Three strictly correlated electrons in a dot of 16 squares

In the continuous plane, the density ρ is constant on unit squares, listed with their lowest corners: A (0,0) 0.05, B (1,0) 0.1, C (2,0) 0.1, D (3,0) 0.15, E (1,1) 0.15, F (2,1) 0.2, G (3,1) 0.45, H (4,1) 0.15, J (0,2) 0.1, K (1,2) 0.2, L (2,2) 0.25, M (4,2) 0.15, P (1,3) 0.2, Q (2,3) 0.35, R (3,3) 0.25, Y (4,3) 0.15. Pairs at distance d repel with w = 1/d. V is the least mean repulsion of any plan, a joint distribution of the 3 positions with density ρ.

Bounds on V are rounded outwards (lower ones down, upper ones up). Gaps come from the printed numbers.

With ∫rρ = (8.3, 6.7) and ∫r²ρ = 45.40, the mean d² of a pair is at most (45.40 − 113.78/3) ≈ 7.47, which would need a fixed centre of mass. As w is falling and convex in d², V ≥ 1.097.

A plan on cell centres becomes a continuous one, with the same distances, when all particles slide together across their cells. This one gives V ≤ 1.255:
probability | cells | d² | repulsion, rounded
0.05 | AGQ | 10, 13, 5 | 0.3162 + 0.2774 + 0.4472 = 1.0408
0.1 | BGQ | 5, 10, 5 | 0.4472 + 0.3162 + 0.4472 = 1.2106
0.1 | CLY | 4, 13, 5 | 0.5000 + 0.2774 + 0.4472 = 1.2246
0.1 | DKR | 8, 9, 5 | 0.3536 + 0.3333 + 0.4472 = 1.1341
0.05 | DLY | 5, 10, 5 | 0.4472 + 0.3162 + 0.4472 = 1.2106
0.15 | EGQ | 4, 5, 5 | 0.5000 + 0.4472 + 0.4472 = 1.3944
0.05 | FHQ | 4, 4, 8 | 0.5000 + 0.5000 + 0.3536 = 1.3536
0.15 | FMP | 5, 5, 10 | 0.4472 + 0.4472 + 0.3162 = 1.2106
0.1 | GKR | 5, 4, 5 | 0.4472 + 0.5000 + 0.4472 = 1.3944
0.05 | GPR | 8, 4, 4 | 0.3536 + 0.5000 + 0.5000 = 1.3536
0.1 | HJL | 17, 5, 4 | 0.2425 + 0.4472 + 0.5000 = 1.1897

For a lower bound, take any plan and round each coordinate up or down at random, independently and without bias, to a mesh of spacing h. That adds a variance of h²/6 on average, so if w″ ≤ κ the repulsion rises by at most κh²/6 for each pair and axis, or κh² in all. Lowering 1/d to (3c² − d²)/(2c³) for d < c makes κ = 2/c³. Whatever the plan, each cell's weight goes equally to its corners, giving node occupations m. So for any potential u on the nodes, the rounded plan costs at least the mesh bound, Σmu + min(repulsion − Σu), minimized over all their configurations. For h = 1 and c = 2.6, with an optimal u rounded:
y = 0, x = 0, 1, 2, 3, 4: m = 0.0125, 0.0375, 0.05, 0.0625, 0.0375; u = 0, 0.118, 0.201, 0.235, 0.18
y = 1, x = 0, 1, 2, 3, 4, 5: m = 0.0125, 0.075, 0.1375, 0.225, 0.1875, 0.0375; u = 0.081, 0.233, 0.368, 0.43, 0.357, 0.192
y = 2, x = 0, 1, 2, 3, 4, 5: m = 0.025, 0.1125, 0.2, 0.225, 0.1875, 0.075; u = 0.122, 0.292, 0.482, 0.547, 0.442, 0.247
y = 3, x = 0, 1, 2, 3, 4, 5: m = 0.025, 0.125, 0.25, 0.2125, 0.1375, 0.075; u = 0.095, 0.278, 0.447, 0.494, 0.392, 0.224
y = 4, x = 1, 2, 3, 4, 5: m = 0.05, 0.1375, 0.15, 0.1, 0.0375; u = 0.169, 0.29, 0.316, 0.257, 0.129
Rounded down, Σmu is 1.0834 and the minimum is 0.0200, with particles at (0, 1), (3, 2) and (3, 3).

Finer meshes, with upper bounds from sliding plans across cells of side h (the best of which stands for V in gap/V), give
h | nodes | c | mesh bound | κh², rounded up | V ≥ | V ≤ | gap/V | time
1 | 28 | 2.6 | 1.103 | 0.114 | 0.989 | 1.255 | 22% | 0.02 s
1/2 | 88 | 2.3 | 1.160 | 0.042 | 1.118 | 1.212 | 7.8% | 0.08 s
1/3 | 180 | 2.2 | 1.173 | 0.021 | 1.152 | 1.203 | 4.2% | 0.4 s
1/4 | 304 | 2.2 | 1.175 | 0.012 | 1.163 | 1.201 | 3.2% | 2 s

Averages over the finest plan (uncertified):
one electron in | the others' centre | nearest neighbour
A, around (0.5, 0.5) | (2.9, 2.6) | 3.1
B, around (1.5, 0.5) | (3.0, 2.6) | 2.5
C, around (2.5, 0.5) | (3.3, 2.9) | 2.3
D, around (3.5, 0.5) | (2.5, 2.9) | 2.3
E, around (1.5, 1.5) | (3.3, 2.5) | 2.3
F, around (2.5, 1.5) | (3.2, 3.0) | 2.2
G, around (3.5, 1.5) | (2.1, 2.6) | 2.1
H, around (4.5, 1.5) | (2.2, 2.6) | 2.3
J, around (0.5, 2.5) | (3.3, 2.0) | 2.5
K, around (1.5, 2.5) | (3.6, 2.4) | 2.2
L, around (2.5, 2.5) | (3.1, 1.9) | 2.2
M, around (4.5, 2.5) | (2.2, 2.2) | 2.3
P, around (1.5, 3.5) | (3.5, 1.9) | 2.3
Q, around (2.5, 3.5) | (2.7, 1.4) | 2.2
R, around (3.5, 3.5) | (2.4, 1.7) | 2.2
Y, around (4.5, 3.5) | (2.4, 2.0) | 2.5